A one-dimensional cluster A₃B₃ with contact forces

The real line holds three bosons A of mass 1 and three bosons B of mass 4. H = Σpᵢ²/2mᵢ + Σgᵢⱼδ(xᵢ − xⱼ) over 15 pairs (ħ = 1), where g(AA) = 0, g(AB) = −2 and g(BB) = 1. Is A₃B₃ stable, and where is the bottom E of its spectrum?

Decimal bounds, including those on the margin of stability, are rounded outwards (lower ones down, upper ones up). Percentages come from the printed bounds.

A pair of reduced mass μ has the cusp exp(−κ|x|), with κ = −μg: κ(AA) = 0 × 1/2 = 0, κ(AB) = 2 × 4/5 = 8/5 and κ(BB) = −1 × 2 = −2. So AB is bound at −½ × 8/5 × 2 = −8/5.

Hall–Post: the internal kinetic energy is the sum of the pairs' relative ones with weights (mᵢ + mⱼ)/15, and each weight divides that pair's energy. Dropping the BB repulsion leaves E ≥ −9 × (8/5)/(1/3) = −216/5 = −43.2000.

Barta: E is at least the least Hψ/ψ of any positive ψ. The product ψ of the 15 cusps cancels every δ, and decays in each gap at the rate a = Σκ of the pairs spanning it. With vᵢ = −∂ᵢ ln ψ/mᵢ, the ten orderings up to reflection have
ordering | a | v | Hψ/ψ = −Σ½mv² | probability
AAABBB | 24/5, 48/5, 72/5, 28/5, 4/5 | −24/5, −24/5, −24/5, 11/5, 6/5, 1/5 | −236/5 | 5/1948
AABABB | 24/5, 48/5, 4, 28/5, 4/5 | −24/5, −24/5, 7/5, −8/5, 6/5, 1/5 | −156/5 | 9/974
AABBAB | 24/5, 48/5, 4, 12/5, 4/5 | −24/5, −24/5, 7/5, 2/5, 8/5, 1/5 | −716/25 | 21/974
AABBBA | 24/5, 48/5, 4, 12/5, 24/5 | −24/5, −24/5, 7/5, 2/5, −3/5, 24/5 | −988/25 | 7/1948
ABAABB | 24/5, 12/5, 4, 28/5, 4/5 | −24/5, 3/5, −8/5, −8/5, 6/5, 1/5 | −444/25 | 18/487
ABABAB | 24/5, 12/5, 4, 12/5, 4/5 | −24/5, 3/5, −8/5, 2/5, 8/5, 1/5 | −76/5 | 42/487
ABABBA | 24/5, 12/5, 4, 12/5, 24/5 | −24/5, 3/5, −8/5, 2/5, −3/5, 24/5 | −652/25 | 7/487
ABBAAB | 24/5, 12/5, 4, 12/5, 4/5 | −24/5, 3/5, −2/5, 8/5, 8/5, 1/5 | −76/5 | 42/487
BAAABB | 4/5, 12/5, 4, 28/5, 4/5 | −1/5, −8/5, −8/5, −8/5, 6/5, 1/5 | −172/25 | 108/487
BAABAB | 4/5, 12/5, 4, 12/5, 4/5 | −1/5, −8/5, −8/5, 2/5, 8/5, 1/5 | −108/25 | 252/487
The least value, in AAABBB, proves E ≥ −236/5 = −47.2000. The probabilities go as 1/Πa, and averaging gives E ≤ −4180/487 ≤ −8.5831.

The v need not be a gradient. Squaring ∂ᵢ + mᵢvᵢ proves E ≥ −max Σ½mv² whenever the separation speeds of two neighbours, before and after their exchange, add up to at least −2g: 0 for AA, 4 for AB and −2 for BB. The optimum rounds to this, with v reversed and negated in mirror images.
ordering | v | Σ½mv²
AAABBB | −2.99, −2.99, −2.99, 1.62, 0.62, 0 | 19.42775
AABABB | −3.73, −3.73, −0.02, −0.63, 1.53, 0.53 | 19.35575
AABBAB | −3.69, −3.69, 0.56, −0.44, 1.4, 1.37 | 19.3643
AABBBA | −3.11, −3.11, 1.24, 0.24, −0.76, 3.27 | 19.36415
ABAABB | −4.12, −1.13, −0.84, −0.84, 1.79, 0.79 | 19.403
ABABAB | −4.34, −0.99, −1.24, 0.27, 1.64, 1.7 | 19.4174
ABABBA | −4.09, −0.67, −1.02, 0.98, −0.02, 3.92 | 19.38685
ABBAAB | −3.97, −0.23, −1.23, 1.26, 1.26, 1.84 | 19.37085
BAAABB | −2.07, −1.06, −1.06, −1.06, 1.93, 0.93 | 19.4348
BAABAB | −2.08, −1.43, −1.43, 0.57, 1.58, 1.84 | 19.3669
In AABBBA, for instance, AA has 2 × 0 = 0, AB has 4.35 − 0.35 = 4 with ABABBA, BB has 2 × (−1) = −2 and BA has 4.03 − 0.03 = 4 with AABBAB. Hence E ≥ −19.4348.

For an upper bound, let the rate in a gap depend freely on the two groups that it separates: a = 4.1 for A–A₂B₃, 4.6 for B–A₃B₂, 8.2 for A₂–AB₃, 5.8 for AB–A₂B₂, 8.7 for B₂–A₃B, 12.3 for A₃–B₃ and 7.2 for A₂B–AB₂.
ordering | probability, rounded to sum to 1 | v | Σ½mv² | contacts Σga
AAABBB | 0.0367 | −4.1, −4.1, −4.1, 0.9, 1.025, 1.15 | 31.58 | −24.6 + 8.7 + 4.6 = −11.3
AABABB | 0.0627 | −4.1, −4.1, 0.25, −1.5, 1.025, 1.15 | 22.81 | −16.4 − 14.4 − 17.4 + 4.6 = −43.6
AABBAB | 0.0940 | −4.1, −4.1, 0.25, 0.35, 1.2, 1.15 | 20.55 | −16.4 + 7.2 − 11.6 − 9.2 = −30
AABBBA | 0.1055 | −4.1, −4.1, 0.25, 0.35, 0.425, 4.1 | 25.95 | −16.4 + 7.2 + 5.8 − 8.2 = −11.6
ABAABB | 0.0886 | −4.1, −0.425, −1.4, −1.5, 1.025, 1.15 | 15.62 | −8.2 − 11.6 − 17.4 + 4.6 = −32.6
ABABAB | 0.1329 | −4.1, −0.425, −1.4, 0.35, 1.2, 1.15 | 13.36 | −8.2 − 11.6 − 14.4 − 11.6 − 9.2 = −55
ABABBA | 0.1492 | −4.1, −0.425, −1.4, 0.35, 0.425, 4.1 | 18.76 | −8.2 − 11.6 − 14.4 + 5.8 − 8.2 = −36.6
ABBAAB | 0.1329 | −4.1, −0.425, −0.35, 1.4, 1.2, 1.15 | 13.36 | −8.2 + 5.8 − 14.4 − 9.2 = −26
BAAABB | 0.0790 | −1.15, −1.2, −1.4, −1.5, 1.025, 1.15 | 10.22 | −9.2 − 17.4 + 4.6 = −22
BAABAB | 0.1185 | −1.15, −1.2, −1.4, 0.35, 1.2, 1.15 | 7.955 | −9.2 − 14.4 − 11.6 − 9.2 = −44.4
The unrounded entries give E ≤ −16.5665, and sums of 3, 8 and 24 such functions, which lack in–out correlation between identical particles, give −16.8236, −16.9405 and −17.0194 (1.2 s).

Against E ≤ −17.0194, relative gaps are 154% for Hall–Post, 177% for Barta and 14% for the unrounded v, whose bound is −19.3841 (40 ms). Dropping the BB repulsion lowers that to −24.362. Uncertified, the optimum's multipliers (and the trial state) give probability 0.170 (0.159) to ABABBA, 0.095 (0.131) to ABBAAB and 0.098 (0.131) to ABABAB, the trial state's three likeliest orderings, while ⟨δ⟩ is 1.63 (1.56) for AA, 2.31 (2.16) for AB and 0.92 (1.65) for BB.

The same bound on the fragments gives thresholds of at least −11.9907 for A + A₂B₃, at least −11.9281 for B + A₃B₂, at least −9.1979 for AB + A₂B₂, at least −6.9269 for A₂B + AB₂, at least −5.5629 for A₂ + AB₃, at least −4.8907 for B₂ + A₃B and 0 for A₃ + B₃. So A₃B₃ is stable, by at least 5.0287, or about 30% of |E|.